Counting the bound states of the Woods–Saxon well of radius 2

In the continuum in three dimensions, H = −∇² + V(r) (ħ = 1, mass ½), with V(r) = −40/(1 + e^(r − 2)). For E = 0, −7 and −15, limit the number N(ℓ) of levels below E with angular momentum ℓ, and the total Σ(2ℓ + 1)N(ℓ).

Limits and their constants are rounded outwards to the digits shown (lower ones down, upper ones up), before being turned into whole counts. The tables' limits and the percentages come from the printed numbers.

In t = ln r, N(ℓ) counts the levels of −d²/dt² − q below −λ², where λ = ℓ + ½ and q = r²(E − V). At E = 0, q = 40r²/(1 + e^(r − 2)), which peaks at r ≈ 2.9. As q ≤ 97.29 ≤ 10.5², only ℓ ≤ 9 can count (Hardy). Each nodal interval needs its own share of ∫q₊^p dt, where q₊ = max(q, 0) (Bargmann for p = 1, otherwise Glaser–Martin–Grosse–Thirring):
∫q₊ dt ≈ 140.56, times 1/2, gives N ≤ 70.28/λ
∫q₊² dt ≈ 9216.4, times 3/16, gives N ≤ 1729/λ³
∫q₊⁴ dt ≈ 6.00486×10⁷, times 945/8192, gives N ≤ 6927000/λ⁷
∫√q₊ dt ≈ 21.825, times 2/π, gives N ≤ 13.90, as V is monotonic (Calogero–Cohn)
Solvable wells in t, with y ∝ r^b, give both limits. Morse's c + A(2y − y²) has ⌈(√A − √(λ² − c))/|b| − ½⌉ levels. Pöschl and Teller's c + Ay/(1 + y)² has ⌈(√(A + b²/4) − 2√(λ² − c))/b − ½⌉ levels. A negative count means none. Interval arithmetic proves:
(a) Aimed at ℓ = 6, y = (r/2.9)^(2/3) allows q ≥ −206.68 + 300(2y − y²), so N ≥ ⌈25.480 − 3√(λ² + 206.68)/2⌉.
(b) Aimed at ℓ = 0, y = (r/3.3)^(3/2) allows q ≥ −1.97 + 88(2y − y²), so N ≥ ⌈5.753 − 2√(λ² + 1.97)/3⌉.
(c) Aimed at ℓ = 6, y = (r/2.7)³ allows q ≤ 13.66 + 352y/(1 + y)², so N ≤ ⌈5.774 − 2√(λ² − 13.66)/3⌉ for λ² > 13.66.
(d) Aimed at ℓ = 0, y = (r/2.2)^(5/2) allows q ≤ 0.15 + 520y/(1 + y)², so N ≤ ⌈8.636 − 4√(λ² − 0.15)/5⌉.
The table has the three integral limits that depend on λ, which are to be rounded down, and the lettered ones, which are to be rounded up. Then come the range that all the limits prove, Calogero and Cohn's included, and the true N from a validated node count.
ℓ | p=1 | p=2 | p=4 | (a) | (b) | (c) | (d) | proved | N
0 | 140.6 | 13900 | 887000000 | 3.90 | 4.75 | none | 8.39 | 5–9 | 7
1 | 46.9 | 513 | 406000 | 3.79 | 4.38 | none | 7.48 | 5–8 | 6
2 | 28.2 | 111 | 11400 | 3.59 | 3.84 | none | 6.67 | 4–7 | 5
3 | 20.1 | 40.4 | 1080 | 3.28 | 3.23 | none | 5.86 | 4–6 | 5
4 | 15.7 | 18.98 | 186 | 2.88 | 2.61 | 4.07 | 5.05 | 3–5 | 4
5 | 12.8 | 10.4 | 45.5 | 2.39 | 1.96 | 3.06 | 4.25 | 3–4 | 3
6 | 10.9 | 6.30 | 14.2 | 1.81 | 1.31 | 2.21 | 3.45 | 2–3 | 2
7 | 9.38 | 4.10 | 5.19 | 1.15 | 0.66 | 1.43 | 2.65 | 2 | 2
8 | 8.27 | 2.82 | 2.17 | 0.42 | 0.009 | 0.68 | 1.85 | 1 | 1
9 | 7.40 | 2.02 | 0.992 | −0.37 | −0.65 | −0.06 | 1.05 | 0 | 0
The total, 227, is bracketed by 5 + 15 + 20 + 28 + 27 + 33 + 26 + 30 + 17 = 201 and 9 + 24 + 35 + 42 + 45 + 44 + 39 + 30 + 17 = 285. For ℓ ≤ 9, Bargmann alone allows 1359, and all the integrals 607. Numerically, as λ rises from ½, N drops at λ ≈ 0.807, 2.278, 3.700, 5.094, 6.472, 7.841 and 9.203. These have Σλ ≈ 35.395 and Σλ³ ≈ 1727.8, which are 50% and 99.9% of their Lieb–Thirring limits, 70.28 and 1729.

At E = −7, q = 40r²/(1 + e^(r − 2)) − 7r², which peaks at r ≈ 2.2 and vanishes at 3.55. As q ≤ 53.28 ≤ 7.5², only ℓ ≤ 6 can count. The integrals are about 61.039, 2212.5, 4360400 and 12.770, so N ≤ 30.52/λ, 414.9/λ³, 503100/λ⁷ and 8.13.
(a) Aimed at ℓ = 4, y = (r/2.2)^(5/4) allows q ≥ −29.87 + 82(2y − y²), so N ≥ ⌈6.744 − 4√(λ² + 29.87)/5⌉.
(b) Aimed at ℓ = 0, y = (r/2.2)² allows q ≥ 53(2y − y²), so N ≥ ⌈3.140 − λ/2⌉.
(c) Aimed at ℓ = 4, y = (r/2)⁴ allows q ≤ 11.68 + 192y/(1 + y)², so N ≤ ⌈3.000 − √(λ² − 11.68)/2⌉ for λ² > 11.68.
(d) Aimed at ℓ = 0, y = (r/1.8)^(5/2) allows q ≤ 0.15 + 240y/(1 + y)², so N ≤ ⌈5.717 − 4√(λ² − 0.15)/5⌉.
ℓ | p=1 | p=2 | p=4 | (a) | (b) | (c) | (d) | proved | N
0 | 61.1 | 3320 | 64400000 | 2.35 | 2.89 | none | 5.47 | 3–6 | 4
1 | 20.4 | 123 | 29500 | 2.21 | 2.39 | none | 4.56 | 3–5 | 3
2 | 12.3 | 26.6 | 825 | 1.93 | 1.89 | none | 3.75 | 2–4 | 3
3 | 8.72 | 9.68 | 78.2 | 1.55 | 1.39 | 2.63 | 2.94 | 2–3 | 2
4 | 6.79 | 4.56 | 13.5 | 1.08 | 0.89 | 1.54 | 2.14 | 2 | 2
5 | 5.55 | 2.50 | 3.31 | 0.54 | 0.39 | 0.85 | 1.33 | 1 | 1
6 | 4.70 | 1.52 | 1.03 | −0.05 | −0.11 | 0.24 | 0.53 | 0–1 | 0
The total, 71, is bracketed by 3 + 9 + 10 + 14 + 18 + 11 = 65 and 6 + 15 + 20 + 21 + 18 + 11 + 13 = 104.

At E = −15, q = 5r²(8/(1 + e^(r − 2)) − 3), which peaks at r ≈ 1.7 and vanishes at 2.51. As q ≤ 23.07 ≤ 5.5², only ℓ ≤ 4 can count. The integrals are about 24.947, 387.49, 142230 and 8.0401, so N ≤ 12.48/λ, 72.66/λ³, 16410/λ⁷ and 5.12.
(a) Aimed at ℓ = 0, y = (r/1.7)² allows q ≥ −0.01 + 23(2y − y²), so N ≥ ⌈1.897 − √(λ² + 0.01)/2⌉.
(b) Aimed at ℓ = 3, y = (r/1.6)⁴ allows q ≤ 6.6 + 68y/(1 + y)², so N ≤ ⌈1.622 − √(λ² − 6.6)/2⌉ for λ² > 6.6.
(c) Aimed at ℓ = 0, y = (r/1.4)^(5/2) allows q ≤ 0.08 + 100y/(1 + y)², so N ≤ ⌈3.532 − 4√(λ² − 0.08)/5⌉.
ℓ | p=1 | p=2 | p=4 | (a) | (b) | (c) | proved | N
0 | 24.96 | 582 | 2110000 | 1.64 | none | 3.21 | 2–4 | 2
1 | 8.32 | 21.6 | 961 | 1.14 | none | 2.36 | 2–3 | 2
2 | 4.992 | 4.66 | 26.9 | 0.64 | none | 1.55 | 1–2 | 1
3 | 3.57 | 1.70 | 2.56 | 0.14 | 0.44 | 0.75 | 1 | 1
4 | 2.78 | 0.80 | 0.44 | −0.36 | −0.22 | −0.06 | 0 | 0
The total, 20, is bracketed by 2 + 6 + 5 + 7 = 20 and 4 + 9 + 10 + 7 = 30.